Completing the square for a sextic potential in three dimensions

(a) A particle in three dimensions has H = −∇² + V with V = r⁶ − r⁴ − r²/2 (ħ²/2m = 1). E₀ is its lowest energy with angular momentum ℓ = 1. Bound E₀ from below by factorizing H, and from above by a trial state.
(b) As in (a), with V = r⁶ − 2r⁴ − r²/2.
(c) As in (a), with V = r⁶ − 4r⁴ − r²/2.

Bounds are rounded outwards (lower ones down, upper ones up). Gaps, and the percentages by which bounds miss, come from the rounded numbers as printed.

(a) Writing ψ = rYf(r), with Y a spherical harmonic, makes f a radial function in 5 dimensions, with ∇²f = f″ + 4f′/r and weight r⁴.

For real W(r), integrating ‖f′ + Wf‖² by parts gives H = A†A + U, with A = d/dr + W and U = V + div W − W², where div W = W′ + 4W/r (it is enough to treat f that vanish near r = 0). As A†A ≥ 0, E₀ ≥ inf U, and a number lies under U if the difference can be written with no negative term.

With W = ar, U = r⁶ − r⁴ − (a² + 1/2)r² + 5a, and inf U is largest near a = 1.72. For W = 2r,
  div W = 10 and W² = 4r²
  U = r⁶ − r⁴ − 9r²/2 + 10
  U − 17/4 = r⁶ − r⁴ − 9r²/2 + 23/4 = r²(r² − 3/2)² + 2(r² − 27/16)² + 7/128 ≥ 0
so E₀ ≥ 17/4 = 4.25.

Upper bound. The mean energy of any trial state is at least E₀. The state f = e^(−ar²/2) has ⟨rⁿ⁺²⟩/⟨rⁿ⟩ = (n + 5)/(2a), and kinetic energy 5a/2. So ⟨H⟩ = 5a/2 + 315/(8a³) − 35/(4a²) − 5/(4a), which has a minimum near a = 2.31, and a = 5/2 gives E₀ ≤ 25/4 + 63/25 − 7/5 − 1/2 = 687/100 = 6.87.

A more flexible state does better. Take f = (1 + 3r²)φ with φ = e^(−7r²/4), so that f′/φ = 5r/2 − 21r³/2. Averaging over the normalized φ², ⟨rⁿ⁺²⟩/⟨rⁿ⟩ = (n + 5)/7, so ⟨r²⟩ = 5/7, ⟨r⁴⟩ = 5/7, ⟨r⁶⟩ = 45/49, ⟨r⁸⟩ = 495/343 and ⟨r¹⁰⟩ = 6435/2401. Then
  norm = ⟨9r⁴ + 6r² + 1⟩ = 45/7 + 30/7 + 1 = 82/7
  kinetic = ⟨441r⁶/4 − 105r⁴/2 + 25r²/4⟩ = 405/4 − 75/2 + 125/28 = 955/14
  potential = ⟨9r¹⁰ − 3r⁸ − 19r⁶/2 − 4r⁴ − r²/2⟩ = 57915/2401 − 1485/343 − 855/98 − 20/7 − 5/14 = 18855/2401
and E₀ ≤ (955/14 + 18855/2401)/(82/7) < 6.50.

So 4.25 ≤ E₀ ≤ 6.50, a gap of 33% of the height above the bottom of the well (6.91). Numerically (uncertified) E₀ ≈ 6.375. On the same scale the lower bound misses it by 31%, and the upper bounds 6.87 and 6.50 by 7.2% and 1.8%. In the numerical state, ⟨A†A⟩ makes up 13% of E₀ − 17/4 and ⟨U − 17/4⟩ the other 87%.

(b) With W = ar, U = r⁶ − 2r⁴ − (a² + 1/2)r² + 5a, and inf U is largest near a = 1.40. For W = r,
  div W = 5 and W² = r²
  U = r⁶ − 2r⁴ − 3r²/2 + 5
  U − 3/2 = r⁶ − 2r⁴ − 3r²/2 + 7/2 = (r² − 5/3)²(r² + 119/96) + (3/32)(r² − 7/9)² ≥ 0
so E₀ ≥ 3/2 = 1.5.

Upper bound. The state f = e^(−ar²/2) has ⟨rⁿ⁺²⟩/⟨rⁿ⟩ = (n + 5)/(2a), and kinetic energy 5a/2. So ⟨H⟩ = 5a/2 + 315/(8a³) − 35/(2a²) − 5/(4a), which has a minimum near a = 2.03, and a = 2 gives E₀ ≤ 5 + 315/64 − 35/8 − 5/8 = 315/64 < 4.93.

A more flexible state does better. Take f = (1 + 3r²)φ with φ = e^(−3r²/2), so that f′/φ = 3r − 9r³. Averaging over the normalized φ², ⟨rⁿ⁺²⟩/⟨rⁿ⟩ = (n + 5)/6, so ⟨r²⟩ = 5/6, ⟨r⁴⟩ = 35/36, ⟨r⁶⟩ = 35/24, ⟨r⁸⟩ = 385/144 and ⟨r¹⁰⟩ = 5005/864. Then
  norm = ⟨9r⁴ + 6r² + 1⟩ = 35/4 + 5 + 1 = 59/4
  kinetic = ⟨81r⁶ − 54r⁴ + 9r²⟩ = 945/8 − 105/2 + 15/2 = 585/8
  potential = ⟨9r¹⁰ − 12r⁸ − 31r⁶/2 − 5r⁴ − r²/2⟩ = 5005/96 − 385/12 − 1085/48 − 175/36 − 5/12 = −2255/288
and E₀ ≤ (585/8 − 2255/288)/(59/4) = 18805/4248 < 4.43.

So 1.50 ≤ E₀ ≤ 4.43, a gap of 48% of the height above the bottom of the well (6.14). Numerically (uncertified) E₀ ≈ 4.261. On the same scale the lower bound misses it by 45%, and the upper bounds 4.93 and 4.43 by 11% and 2.8%. In the numerical state, ⟨A†A⟩ makes up 44% of E₀ − 3/2 and ⟨U − 3/2⟩ the other 56%.

(c) With W = ar³, U = (1 − a²)r⁶ − 4r⁴ + (7a − 1/2)r², and inf U is largest near a = 0.419. For W = r³/2,
  div W = 7r²/2 and W² = r⁶/4
  U = 3r⁶/4 − 4r⁴ + 3r²
  U + 41/6 = 3r⁶/4 − 4r⁴ + 3r² + 41/6 = (r² − 19/6)²(3r²/4 + 13/32) + (11/32)(r² − 17/6)² ≥ 0
so E₀ ≥ −41/6 > −6.84.

With W = br³ + ar, U = (1 − b²)r⁶ − (2ab + 4)r⁴ + (−a² + 7b − 1/2)r² + 5a, and inf U is largest near a = −0.925 and b = 0.738. For W = 7r³/10 − 9r/10,
  div W = 49r²/10 − 9/2 and W² = 49r⁶/100 − 63r⁴/50 + 81r²/100
  U = 51r⁶/100 − 137r⁴/50 + 359r²/100 − 9/2
  U + 24/5 = 51r⁶/100 − 137r⁴/50 + 359r²/100 + 3/10 = (r² − 11/4)²(51r²/100 + 1/400) + (1/16)(r² − 81/40)² + 127/5120 ≥ 0
so E₀ ≥ −24/5 = −4.8.

Upper bound. Take f = φ = r⁴ e^(−3r²/2), so that f′/φ = 4/r − 3r. Averaging over the normalized φ², ⟨rⁿ⁺²⟩/⟨rⁿ⟩ = (n + 13)/6, so ⟨1/r²⟩ = 6/11, ⟨r²⟩ = 13/6, ⟨r⁴⟩ = 65/12 and ⟨r⁶⟩ = 1105/72. Then
  kinetic = ⟨9r² − 24 + 16/r²⟩ = 39/2 − 24 + 96/11 = 93/22
  potential = ⟨r⁶ − 4r⁴ − r²/2⟩ = 1105/72 − 65/3 − 13/12 = −533/72
and E₀ ≤ 93/22 − 533/72 = −2515/792 < −3.17.

So −4.80 ≤ E₀ ≤ −3.17, a gap of 23% of the height above the bottom of the well (7.08). Numerically (uncertified) E₀ ≈ −3.750. On the same scale the lower bounds −6.84 and −4.80 miss it by 44% and 15%, and the upper by 8.2%. In the numerical state, and for the last W, ⟨A†A⟩ makes up 8% of E₀ + 24/5 and ⟨U + 24/5⟩ the other 92%.